A one-dimensional cluster A₄B₂ with contact forces

The real line holds four bosons A of mass 1 and two bosons B of mass 2. H = Σpᵢ²/2mᵢ + Σgᵢⱼδ(xᵢ − xⱼ) over 15 pairs (ħ = 1), where g(AA) = −2, g(AB) = −1 and g(BB) = −2. Is A₄B₂ stable, and where is the bottom E of its spectrum?

Decimal bounds, including those on the margin of stability, are rounded outwards (lower ones down, upper ones up). Percentages come from the printed bounds.

A pair of reduced mass μ has the cusp exp(−κ|x|), with κ = −μg: κ(AA) = 2 × 1/2 = 1, κ(AB) = 1 × 2/3 = 2/3 and κ(BB) = 2 × 1 = 2. So A₂ is bound at −½ × 1 × 2 = −1, AB is bound at −½ × 2/3 × 1 = −1/3 and B₂ is bound at −½ × 2 × 2 = −2.

Hall–Post: the internal kinetic energy is the sum of the pairs' relative ones with weights (mᵢ + mⱼ)/8, and each weight divides that pair's energy. That gives E ≥ −6 × 1/(1/4) − 8 × (1/3)/(3/8) − 2/(1/2) = −316/9 ≥ −35.1112.

Barta: E is at least the least Hψ/ψ of any positive ψ. The product ψ of the 15 cusps cancels every δ, and decays in each gap at the rate a = Σκ of the pairs spanning it. With vᵢ = −∂ᵢ ln ψ/mᵢ, the nine orderings up to reflection have
ordering | a | v | Hψ/ψ = −Σ½mv² | probability
AAAABB | 13/3, 20/3, 7, 16/3, 14/3 | −13/3, −7/3, −1/3, 5/3, 1/3, 7/3 | −172/9 | 0.2025
AAABAB | 13/3, 20/3, 7, 23/3, 14/3 | −13/3, −7/3, −1/3, −1/3, 3, 7/3 | −200/9 | 0.1409
AAABBA | 13/3, 20/3, 7, 23/3, 13/3 | −13/3, −7/3, −1/3, −1/3, 5/3, 13/3 | −220/9 | 0.1517
AABAAB | 13/3, 20/3, 26/3, 23/3, 14/3 | −13/3, −7/3, −1, 1, 3, 7/3 | −212/9 | 0.1138
AABABA | 13/3, 20/3, 26/3, 23/3, 13/3 | −13/3, −7/3, −1, 1, 5/3, 13/3 | −232/9 | 0.1225
AABBAA | 13/3, 20/3, 26/3, 20/3, 13/3 | −13/3, −7/3, −1, 1, 7/3, 13/3 | −236/9 | 0.0705
ABAAAB | 13/3, 23/3, 26/3, 23/3, 14/3 | −13/3, −5/3, −1, 1, 3, 7/3 | −208/9 | 0.0989
ABAABA | 13/3, 23/3, 26/3, 23/3, 13/3 | −13/3, −5/3, −1, 1, 5/3, 13/3 | −76/3 | 0.0533
BAAAAB | 14/3, 23/3, 26/3, 23/3, 14/3 | −7/3, −3, −1, 1, 3, 7/3 | −188/9 | 0.0459
The least value, in AABBAA, proves E ≥ −236/9 ≥ −26.2223. The probabilities go as 1/Πa, halved for AABBAA, ABAABA and BAAAAB with no separate mirror image, and averaging with their unrounded values gives E ≤ −22.9909.

The v need not be a gradient. Squaring ∂ᵢ + mᵢvᵢ proves E ≥ −max Σ½mv² whenever the separation speeds of two neighbours, before and after their exchange, add up to at least −2g: 4 for AA, 2 for AB and 4 for BB. The optimum rounds to this, with v reversed and negated in mirror images.
ordering | v | Σ½mv²
AAAABB | −4.68, −2.68, −0.68, 1.32, 0.67, 2.67 | 23.2226
AAABAB | −4.5, −2.5, −0.5, −0.09, 2.56, 2.56 | 23.2135
AAABBA | −4.38, −2.38, −0.38, −0.17, 1.83, 3.83 | 23.20885
AABAAB | −4.33, −2.33, −0.9, 0.69, 2.69, 2.54 | 23.2066
AABABA | −4.2, −2.2, −0.94, 0.85, 1.75, 3.9 | 23.15235
AABBAA | −4.1, −2.1, −1, 1, 2.1, 4.1 | 23.22
ABAAAB | −4.16, −1.73, −1.16, 0.84, 2.84, 2.55 | 23.2066
ABAABA | −4.03, −1.74, −1, 1, 1.74, 4.03 | 23.2961
BAAAAB | −2.57, −3, −1, 1, 3, 2.57 | 23.2098
In AAABBA, for instance, AA has 2 × 2 = 4, AB has 0.21 + 1.79 = 2 with AABABA, BB has 2 × 2 = 4 and BA has 2 + 0 = 2 with AAABAB. Hence E ≥ −23.2961.

For an upper bound, let the rate in a gap depend freely on the two groups that it separates: a = 4.3 for A–A₃B₂, 5 for B–A₄B, 6.7 for A₂–A₂B₂, 7.7 for AB–A₃B, 6.1 for B₂–A₄, 7.3 for A₃–AB₂ and 8.6 for A₂B–A₂B.
ordering | probability | v | Σ½mv² | contacts Σga
AAAABB | 0.1726 | −4.3, −2.4, −0.6, 1.2, 0.55, 2.5 | 19.58 | −8.6 − 13.4 − 14.6 − 6.1 − 10 = −52.7
AAABAB | 0.1367 | −4.3, −2.4, −0.6, −0.2, 2.7, 2.5 | 22.24 | −8.6 − 13.4 − 7.3 − 7.7 − 5 = −42
AAABBA | 0.1590 | −4.3, −2.4, −0.6, −0.2, 1.7, 4.3 | 24.48 | −8.6 − 13.4 − 7.3 − 15.4 − 4.3 = −49
AABAAB | 0.1161 | −4.3, −2.4, −0.95, 0.9, 2.7, 2.5 | 23.33 | −8.6 − 6.7 − 8.6 − 15.4 − 5 = −44.3
AABABA | 0.1350 | −4.3, −2.4, −0.95, 0.9, 1.7, 4.3 | 25.57 | −8.6 − 6.7 − 8.6 − 7.7 − 4.3 = −35.9
AABBAA | 0.0775 | −4.3, −2.4, −0.95, 0.95, 2.4, 4.3 | 26.06 | −8.6 − 6.7 − 17.2 − 6.7 − 8.6 = −47.8
ABAAAB | 0.1010 | −4.3, −1.7, −0.9, 0.9, 2.7, 2.5 | 22.84 | −4.3 − 7.7 − 17.2 − 15.4 − 5 = −49.6
ABAABA | 0.0587 | −4.3, −1.7, −0.9, 0.9, 1.7, 4.3 | 25.08 | −4.3 − 7.7 − 17.2 − 7.7 − 4.3 = −41.2
BAAAAB | 0.0434 | −2.5, −2.7, −0.9, 0.9, 2.7, 2.5 | 20.60 | −5 − 15.4 − 17.2 − 15.4 − 5 = −58
The unrounded entries give E ≤ −23.1046, and sums of 3, 8 and 24 such functions, which lack in–out correlation between identical particles, give −23.1134, −23.1292 and −23.1343 (1.0 s).

Against E ≤ −23.1343, relative gaps are 52% for Hall–Post, 13% for Barta and 0.32% for the unrounded v, whose bound is −23.2092 (20 ms). Uncertified, the optimum's multipliers (and the trial state) give probability 0.147 (0.165) to AAAABB, 0.171 (0.163) to AAABBA and 0.148 (0.139) to AABABA, the trial state's three likeliest orderings, while ⟨δ⟩ is 2.05 (2.03) for AA, 2.03 (2.03) for AB and 2.80 (2.79) for BB.

The same bound on the fragments gives thresholds of at least −14.3345 for B + A₄B, at least −12.8412 for A + A₃B₂, −12 for B₂ + A₄, at least −7.4987 for A₂ + A₂B₂, at least −7.2034 for A₃ + AB₂, at least −6.8343 for AB + A₃B and at least −4.3344 for A₂B + A₂B. So A₄B₂ is stable, by at least 8.7998, or about 38% of |E|.